Weighted cluster bounds for the Kondo lattice model on a two-dimensional net with four-rings, 8-rings and three sites per cell at n = 1/2

Spin-½ electrons move on an infinite two-dimensional lattice with sites A, B and C in each cell. Each site i also has a localized spin ½, labelled i′. Each cell's bonds, with the far end's cell offset in brackets, are of five types:
  α: A–C
  β: B–C
  γ: B–B(0,1)
  δ: B–A(1,1)
  ζ: C–C(1,1)
Coordination numbers are 2 for A, and 4 for B and C.

  H = −Σ_bonds t T_ij + Σ_sites J_K S_i·S_i′,

with T_ij = Σ_σ (c†_iσ c_jσ + h.c.), n_i = n_i↑ + n_i↓ and S_i the spin at i. Here t = 1 and J_K = 0.5. There are n = 1/2 electrons per site, or 3/2 per cell, and e is the ground-state energy per site. How well do clusters of 2 to 5 sites, and stars, bound e from below?

Bounds are rounded outwards (lower ones down, upper ones up), and levels are rounded down unless marked “about”. Unless stated otherwise, gaps and percentages come from the printed numbers.

Single bonds. Sharing each site's terms equally among its bonds writes H − μ Σ n_i, with μ = −3.5, as a sum of two-site operators h.
  α, 1 per cell (1 = A, 2 = C): h = −T_12 + 0.25 S_1·S_1′ + 0.125 S_2·S_2′ + 1.75 n_1 + 0.875 n_2. With N = 0 to 4 electrons the lowest levels are 0, 0.1366, 0.4364, 2.7095 and 5.25.
  β, 1 per cell (1 = B, 2 = C): h = −T_12 + 0.125(S_1·S_1′ + S_2·S_2′) + 0.875(n_1 + n_2). The levels are 0, 27/32 − 0.0625√273 ≥ −0.1890, −0.2532, 83/32 − 0.0625√273 ≥ 1.5610 and 3.5.
  γ, 1 per cell (1 = B, 2 = B): the same h as β.
  δ, 1 per cell (1 = B, 2 = A): h = −T_12 + 0.125 S_1·S_1′ + 0.25 S_2·S_2′ + 0.875 n_1 + 1.75 n_2. The levels are 0, 0.1366, 0.4364, 2.7095 and 5.25.
  ζ, 1 per cell (1 = C, 2 = C): the same h as β.
A cell has ⟨Σ n_i⟩ = 1.5, so e ≥ [0 − 0.2532 − 0.2532 + 0 − 0.2532 − 3.5 × 1.5]/3 = −2.0032.

Stars. Give each site its own terms, with μ = −1, and half of each of its bonds. Its neighbours then enter through a single orbital 2, with hopping ½√(Σt²).
  A: Σt² = 2 × 1², so h = −√0.5 T_12 + 0.5 S_1·S_1′ + n_1, with lowest levels 0, 0.3125 − 0.1875√17 ≥ −0.4606, −0.7427, 1.3125 − 0.0625√249 ≥ 0.3262 and 2 for N = 0 to 4.
  B: Σt² = 4 × 1², so h = −T_12 + 0.5 S_1·S_1′ + n_1, with lowest levels 0, 0.3125 − 0.0625√281 ≥ −0.7352, −1.2456, 1.3125 − 0.0625√377 ≥ 0.0989 and 2 for N = 0 to 4.
  C: Σt² = 4 × 1², so h = −T_12 + 0.5 S_1·S_1′ + n_1, with lowest levels 0, 0.3125 − 0.0625√281 ≥ −0.7352, −1.2456, 1.3125 − 0.0625√377 ≥ 0.0989 and 2 for N = 0 to 4.
So e ≥ [−0.7427 − 1.2456 − 1.2456 − 1 × 1.5]/3 ≥ −1.5780.

Upper bounds come from trial states. Uncorrelated sites, filled at random so as to minimize just the on-site terms, have energy −0.1875. A Fermi sea among frozen local spins (a net spin of 0.03 per site) gives e ≤ −1.2209. Separate strips holding 4/5 of the bonds, in matrix-product states of bond dimension 50, give e ≤ −1.0859. A gap is the distance from a lower bound to −1.2209, relative to the energy −0.1875 + 1.2209 = 1.0334 gained over the uncorrelated sites.

Anderson's clusters. Averaging a ground state over the lattice's symmetries keeps its energy and gives equivalent terms equal means. So if a cluster operator h has the same total coefficient, for each type of term, as one cell of H − μ Σ n_i, then 3e − 1.5μ = ⟨h⟩, which is at least the lowest level λ of h over all sectors of particle number and Sᶻ. Each bound has its own best μ, and a cluster's means refer to a mixture of the lowest states of h with the right density. Several clusters (I, II, …) may share h, and then their λ add. In equal sharing, each of them counts once for every symmetric copy that it has per cell. The table gives the lower bound on e when each total is shared equally, and when the shares are optimized. Sites are named by position, so B10 is site B of cell (1,0).
row | sites | shape | bonds | largest sector | equal weights | optimized | gap | seconds
(a) | A00 B00 C00; B00 B01 A11; B00 C00 C11 | path; path; path | 1α 1β; 1γ 1δ; 1β 1ζ | 56 | −1.8708 | −1.8042 | 56% | 0.3
(b) | B00 A11 C11; B00 C00 C11; B00 B01 A11 | path; path; path | 1α 1δ; 1β 1ζ; 1γ 1δ | 56 | −2.0139 | −1.8038 | 56% | 0.4
(c) | B00 C00 A11 C11; B00 C00 B01 A11 | 4-ring; star | 1α 1β 1δ 1ζ; 1β 1γ 1δ | 346 | −1.9254 | −1.7215 | 48% | 1
(d) | B00 C00 A11 C11; B00 B01 A11 C11 | 4-ring; path | 1α 1β 1δ 1ζ; 1α 1γ 1δ | 346 | −1.8918 | −1.7448 | 51% | 0.9
(e) | B00 C00 B01 A11 C11 | 4-ring, one dangling site | 1α 1β 1γ 1δ 1ζ | 2252 | −1.5936 | −1.5616 | 33% | 4
With equal weights (c) and (d) each lose to some smaller cluster.

Number the sites as listed, from 1. Row (a) has bonds α 13, β 23 in I, γ 12, δ 13 in II and β 12, ζ 23 in III. Its optimized weights, at μ = −3.35, round to
  h on I = −T_13 − 0.04 T_23 + 0.06 S_1·S_1′ + 0.01 S_2·S_2′ + 0.01 S_3·S_3′ + 1.67 n_1 + 0.03 n_2 + 0.63 n_3.
  h on II = −T_12 − T_13 + 0.44 S_3·S_3′ + 0.11 S_1·S_1′ + 0.09 S_2·S_2′ + 1.68 n_3 + 1.53 n_1 + 0.92 n_2.
  h on III = −0.96 T_12 − T_23 + 0.29 S_1·S_1′ + 0.38 S_2·S_2′ + 0.11 S_3·S_3′ + 0.87 n_1 + 1.84 n_2 + 0.88 n_3.
With 0, 1, 2, … electrons the lowest levels are about 0.000, −0.016, −0.017, 0.04, 0.11, 2.35, 4.66 on I; 0.00, −0.132, −0.133, 1.00, 2.49, 5.25, 8.26 on II; 0.00, −0.238, −0.238, 0.52, 1.52, 4.16, 7.18 on III. The proved minima give e ≥ [−0.0175 − 0.1335 − 0.2381 − 3.35 × 1.5]/3 = −1.8047. A separate certificate, not shown, has less rounded coefficients, and its own minima over all particle numbers give −1.8042.

Row (c) has bonds α 34, β 12, δ 13, ζ 24 in I and β 12, γ 13, δ 14 in II. In its certificate, at μ = −1.3, h is the sum over rows of the coefficient times the average of the operators.
operators | equal share | mean at equal shares (uncertified) | optimized coefficient, rounded
T_ij on β bonds, total −1:
  I: T_12 | 1/3 | 0.46 | −0.4
  II: T_12 | 2/3 | 0.96 | −0.6
T_ij on δ bonds, total −1:
  I: T_13 | 1/3 | 0.45 | −0.49
  II: T_14 | 2/3 | 0.93 | −0.51
S_i·S_i′ on A, total 0.5:
  I: S_3·S_3′ | 1/3 | −0.02 | 0.45
  II: S_4·S_4′ | 2/3 | −0.07 | 0.05
S_i·S_i′ on B, total 0.5:
  I: S_1·S_1′ | 1/5 | −0.01 | 0.01
  II: S_1·S_1′ | 2/5 | −0.02 | 0.38
  II: S_3·S_3′ | 2/5 | −0.05 | 0.11
S_i·S_i′ on C, total 0.5:
  I: S_2·S_2′ | 1/4 | −0.02 | 0.22
  I: S_4·S_4′ | 1/4 | −0.01 | 0.26
  II: S_2·S_2′ | 1/2 | −0.07 | 0.02
n_i on A, total 1.3:
  I: n_3 | 1/3 | 0.49 | 1.21
  II: n_4 | 2/3 | 0.28 | 0.09
n_i on B, total 1.3:
  I: n_1 | 1/5 | 0.10 | −0.14
  II: n_1 | 2/5 | 1.00 | 1.15
  II: n_3 | 2/5 | 0.57 | 0.29
n_i on C, total 1.3:
  I: n_2 | 1/4 | 0.51 | 0.51
  I: n_4 | 1/4 | 0.90 | 0.84
  II: n_2 | 1/2 | 0.29 | −0.05
The terms that leave no choice add −T_34 − T_24 on I; −T_13 on II.
The levels are about 0.00, −0.98, −1.781, −1.780, −1.69, −1.00, 0.03, 2.28, 4.84 on I; 0.00, −0.81, −1.433, −1.437, −1.415, −1.30, −1.11, 0.73, 2.96 on II. The proved minima give e ≥ [−1.7809 − 1.4375 − 1.3 × 1.5]/3 = −1.7228. A separate certificate with less rounded coefficients gives −1.7215. Equal weights let ⟨n_1⟩ in II exceed ⟨n_1⟩ in I by 0.90, and the optimum brings both to about 0.63.

Reweighting (c) gains 0.2039, or 29% of its gap at equal weights. By the unrounded bounds of separate runs, reweighting only n_i gives 95% of that gain, only T_ij gives 19% and only S_i·S_i′ gives 1%. Reweighting all but n_i gives 21%, all but T_ij gives 99% and all but S_i·S_i′ gives 95%.

The gap 0.5006 of (c) splits among the terms of H by the difference of their uncertified means:
term | coefficient per site | mean in the bound | in the best trial state | part of the gap
T_ij on α bonds | −1/3 | 0.8084 | 0.6693 | 0.046
T_ij on β bonds | −1/3 | 1.1047 | 0.8268 | 0.093
T_ij on γ bonds | −1/3 | 1.2454 | 0.7156 | 0.177
T_ij on δ bonds | −1/3 | 0.8059 | 0.7434 | 0.021
T_ij on ζ bonds | −1/3 | 1.1504 | 0.6893 | 0.154
Three smaller terms, not listed, make up 0.010.

Result: −1.5616 ≤ e ≤ −1.2209, a gap of 33%. The lower bound comes from row (e), by a separate certificate that is not shown.